Lehmann's bounds on four ¹Ag levels of He₂H₂⁴⁺ (60° rhombus, R = 1.5 bohr)

Two electrons move in the continuum around fixed nuclei: H(1), He(1), H(2) and He(2) go round a rhombus of side R, whose angle at H(1) is 60°, where R = 1.5. In atomic units Ĥ = h₁ + h₂ + 1/r₁₂, with h = −∇²/2 − 1/r_H(1) − 2/r_He(1) − 1/r_H(2) − 2/r_He(2). Energies omit the nuclear repulsion, 4·2/1.5 + 4/1.5 + 1/2.598 ≈ 8.385. The point group is D2h, with H(1) at (1.30, 0, 0), He(1) at (0, 0.75, 0), H(2) at (−1.30, 0, 0) and He(2) at (0, −0.75, 0). In the sector ¹Ag (totally symmetric), the levels are E₀ ≤ E₁ ≤ …, with each multiplet counted once. Enclose the lowest few together.

Energy bounds are rounded outwards (lower ones and ρ down, upper ones up), and certified gaps are rounded up. Heights above E₀ and their percentages come from the printed bounds.

The states of h below −0.84 are counted by the eigenvalues above 1 of its Birman–Schwinger kernel. Expanding that in 2024 Sturmians, with a bound on the rest, shows that eigenvalue number 30 is at most 0.972, so there are only 29: 7×ag + 5×b₂u + 5×b₃u + 5×b₁u + 2×b₁g + 2×b₃g + 2×b₂g + au. Gaussian orbitals |i⟩ approximate those, and 3×ag + b₃u + b₁g + b₂g + b₃g + b₂u more allow for correlation. Bounds on their residuals prove h ≥ Σ eᵢ|i⟩⟨i| − 0.84(1 − P), where P projects on all 37. These are the main ones used below, with their radius about the centre of charge, their mean inverse distance from each kind of centre (which shows where they sit) and their e:

orbital | √⟨r²⟩ | ⟨1/r_H(1)⟩ | ⟨1/r_He(1)⟩ | e
1ag | 0.942 | 0.73 | 1.37 | −5.078
1b₂u | 1.12 | 0.64 | 1.47 | −4.079
1b₃u | 1.46 | 0.96 | 0.73 | −3.236
2ag | 1.8 | 0.89 | 0.74 | −2.538
3ag | 2.0 | 0.52 | 0.67 | −2.129
4ag | 2.2 | 0.51 | 0.55 | −1.769
5ag | 3.6 | 0.39 | 0.38 | −1.281

Without repulsion a configuration has its bare energy, the sum of its e. A state with an electron outside P is only known to lie above −5.078 − 0.84 = −5.918, a ceiling on every bound from these orbitals. Bazley's projection restores part of the repulsion: by Cauchy–Schwarz, 1/r₁₂ is at least the operator that is (Q r₁₂ Q)⁻¹ on a set Q of configurations and 0 elsewhere, so that replacement lowers every level.

Alone in Q, a configuration is lifted by 1/⟨r₁₂⟩, which is less than its true ⟨1/r₁₂⟩, while the others stay at their bare energies. The lowest few are:

sector | configuration | bare | ⟨r₁₂⟩ | bare + 1/⟨r₁₂⟩ | ⟨1/r₁₂⟩
¹Ag | (1ag)² | −5.078 − 5.078 = −10.156 | 1.217 | −9.33 | 1.08
¹Ag | (1b₂u)² | −4.079 − 4.079 = −8.158 | 1.415 | −7.45 | 1.03
¹Ag | 1ag 2ag | −5.078 − 2.538 = −7.616 | 1.844 | −7.07 | 0.723
¹Ag | 1ag 3ag | −5.078 − 2.129 = −7.207 | 2.026 | −6.71 | 0.699
¹Ag | 1ag 4ag | −5.078 − 1.769 = −6.847 | 2.201 | −6.39 | 0.560
¹Ag | (1b₃u)² | −3.236 − 3.236 = −6.472 | 1.858 | −5.93 | 0.752
¹Ag | 1ag 5ag | −5.078 − 1.281 = −6.359 | 3.511 | −6.07 | 0.373

That projection supplies a ρ ≤ Eₙ. Take the lowest n Ritz functions ψ of K correlated Gaussians, with upper bounds λ and residuals r = (Ĥ − λ)ψ. If their matrix of (Ĥ − x)(Ĥ − ρ) has k negative eigenvalues, then at least k levels lie between x and ρ, so Eₙ₋ₖ > x. That is Lehmann's bound. Even with half its kinetic energy, h is certified to stay above −7.3. So with T the electrons' kinetic energy and any s > 0, Ĥ + c ≥ (T + s)/2 for c = 14.6 + s/2. Dividing the product by Ĥ + c gives a weighted bound, in which (ρ + c)μ takes the place of ‖r‖² when x is near λ, for a certified μ ≥ 2⟨r|(T + s)⁻¹|r⟩. For comparison, "one by one" estimates the gap from applying that to single functions from the top down, each taking as its ρ the better of the result for the level above and Bazley's bound on it.

¹Ag has 10·11/2 (ag⊗ag) + 6·7/2 (b₂u⊗b₂u) + 6·7/2 (b₃u⊗b₃u) + 5·6/2 (b₁u⊗b₁u) + 3·4/2 (b₁g⊗b₁g) + 3·4/2 (b₃g⊗b₃g) + 3·4/2 (b₂g⊗b₂g) + 1·2/2 (au⊗au) = 131 configurations. With Q made from the lowest orbitals:

orbitals | size of Q | E₀ ≥ | E₁ ≥ | E₂ ≥ | E₃ ≥ | E₄ ≥
1 | 1 | −9.335 | −8.158 | −7.616 | −7.207 | −6.847
2 | 2 | −9.302 | −7.616 | −7.384 | −7.207 | −6.847
3 | 3 | −9.295 | −7.616 | −7.383 | −7.207 | −6.847
4 | 4 | −9.291 | −7.616 | −7.382 | −7.207 | −6.847
6 | 9 | −9.267 | −7.381 | −7.021 | −6.847 | −6.668
9 | 13 | −9.263 | −7.364 | −7.012 | −6.847 | −6.664
13 | 22 | −9.259 | −7.360 | −7.010 | −6.664 | −6.376
29 | 83 | −9.251 | −7.350 | −6.990 | −6.643 | −6.361
33 | 109 | −9.229 | −7.333 | −6.962 | −6.619 | −6.360
37 | 131 | −9.221 | −7.308 | −6.943 | −6.618 | −6.349

Take n = 4, ρ = −6.349, s = 5 and c = 17.1. In brackets is each Ritz value's gap to its weighted lower bound, with both rounded outwards:

K | λ₀ | λ₁ | λ₂ | λ₃ | seconds
8 | −9.089 (4.804) | −7.151 (2.731) | −6.764 (2.782) | −6.417 (2.829) | 0.4
16 | −9.155 (0.291) | −7.227 (2.062) | −6.846 (1.191) | −6.523 (1.423) | 0.8
32 | −9.173 (0.041) | −7.256 (0.470) | −6.875 (0.603) | −6.569 (0.739) | 2.4
64 | −9.1768 (0.0082) | −7.264 (0.037) | −6.884 (0.090) | −6.581 (0.208) | 7.5
128 | −9.1776 (0.0013) | −7.2654 (0.0053) | −6.886 (0.013) | −6.583 (0.030) | 27
256 | −9.17777 (0.00014) | −7.26562 (0.00070) | −6.8869 (0.0017) | −6.5840 (0.0037) | 110

At K = 256, the certified gaps compare with the estimates from the matrix's diagonal alone:

level | ‖r‖²/(ρ − λ) | unweighted gap | μ(ρ + c)/(ρ − λ) | weighted gap | one by one
E₀ | 0.321/2.82877 ≈ 0.11 | 0.12 | 3.47×10⁻⁵·10.751/2.82877 ≈ 0.00013 | 0.00014 | 0.00018
E₁ | 0.415/0.91662 ≈ 0.45 | 0.52 | 5.88×10⁻⁵·10.751/0.91662 ≈ 0.00069 | 0.00070 | 0.0016
E₂ | 0.280/0.5379 ≈ 0.52 | 0.70 | 7.55×10⁻⁵·10.751/0.5379 ≈ 0.0015 | 0.0017 | 0.0027
E₃ | 0.242/0.2350 ≈ 1.0 | 0.79 | 7.90×10⁻⁵·10.751/0.2350 ≈ 0.0036 | 0.0037 | 0.0036

level | leading configurations (uncertified) | best enclosure | height above E₀
E₀ | (1ag)² 96% | [−9.17791, −9.17777] | —
E₁ | (1b₂u)² 74%, 1ag 2ag 21% | [−7.26632, −7.26562] | [1.91145, 1.91229] (±0.022%)
E₂ | 1ag 2ag 71%, (1b₂u)² 16% | [−6.8886, −6.8869] | [2.28917, 2.29101] (±0.040%)
E₃ | 1ag 3ag 83%, 1ag 4ag 5% | [−6.5877, −6.5840] | [2.59007, 2.59391] (±0.074%)